Lowest level of a pentomino with attractive walls

A B ·
C D E

In the union of these 5 unit squares, a particle has the energy ∫|∇ψ|² + ∮αψ², so that ∂ψ/∂n + αψ = 0 on the boundary. Here α = −2 on every wall. Bound the lowest eigenvalue λ, in the continuum. How does λ respond to a change of one wall?

Bounds are rounded outwards (lower ones down, upper ones up). Gaps come from the printed bounds.

A constant ψ gives λ ≤ (−2×10)/5 = −4. Along a straight run of squares, the energy per unit probability is at least the lowest level of an interval with the same length and end coefficients.

direction | runs | length | α at the ends | level ≥
along x | AB | 2 | −2, −2 | −4.266
along x | CDE | 3 | −2, −2 | −4.039
along y | AC, BD | 2 | −2, −2 | −4.266
along y | E | 1 | −2, −2 | −5.757

No square's two runs are cheaper than E's, so slicing gives λ ≥ −9.796.

From above, try a piecewise bilinear ψ with these corner values:

 0  0  1  ·
 0  0  1 16
 0  0  2 16

Summed over A to E, ∫|∇ψ|² = (0 + 6 + 0 + 16 + 1264)/6 = 643/3 and ∫ψ² = (0 + 12 + 0 + 28 + 3388)/36 = 857/9. The integral of ψ² is 447 where α = −2. So λ ≤ −6117/857 ≤ −7.137.

Hersch's method gives each shared edge its own number p, and adds p∫ψ² over that edge to the energy on one side and −p∫ψ² on the other, which changes nothing in total. Each square then separates into intervals with these Robin coefficients at their ends (α at walls), and λ is at least the lowest square's level. The table gives each interval's two coefficients and its ground state, with rounded constants and coordinates measured within the square, and adds up the exact levels, each rounded down.

square | x ends: ground state | y ends: ground state | level ≥
A | (−2, −1.4): cosh(2.22(1−x) − 0.74) | (−1.2, −2): cosh(2.18y − 0.62) | −4.928 − 4.766 = −9.694
B | (1.4, −2): cosh(2.01x + 0.86) | (−1.9, −2): cosh(2.36y − 1.1) | −4.052 − 5.570 = −9.622
C | (−2, −1.9): cosh(2.36(1−x) − 1.1) | (−2, 1.2): cosh(2.02(1−y) + 0.68) | −5.570 − 4.073 = −9.643
D | (1.9, −2.3): cosh(2.30x + 1.2) | (−2, 1.9): cosh(2.00(1−y) + 1.8) | −5.311 − 4.008 = −9.319
E | (2.3, −2): sinh(1.99x + 1.3) | (−2, −2): cosh(2.40y − 1.2) | −3.980 − 5.757 = −9.737

Hence λ ≥ −9.737, set by E. Subdividing tightens this. Each row below uses the optimal p on its grid for the lower bound, and Rayleigh–Ritz with piecewise biquadratic functions for the upper one. Graded parts grow as 1:3:5:… from both ends.

parts per side | numbers p | functions | lower | upper | gap/(−upper) | time
1 | 5 | 31 | −9.731 | −9.621 | 1.1% | 7 ms
2 equal | 30 | 101 | −9.713 | −9.690 | 0.24% | 10 ms
4 graded | 140 | 361 | −9.7061 | −9.7013 | 0.049% | 20 ms
8 graded | 600 | 1361 | −9.70419 | −9.70327 | 0.0095% | 70 ms
16 graded | 2480 | 5281 | −9.70366 | −9.70344 | 0.0023% | 0.3 s

With a single wall changed, the same two methods give these enclosures of λ, for each of the six walls.

wall | α | lower | upper
top of AB | −2 → 0 | −9.702 | −9.701
bottom of CDE | −2 → 0 | −8.270 | −8.269
right of E | −2 → 0 | −8.364 | −8.362
left of AC | −2 → 0 | −9.704 | −9.703
right of B | −2 → 0 | −9.696 | −9.695
top of E | −2 → 0 | −8.375 | −8.374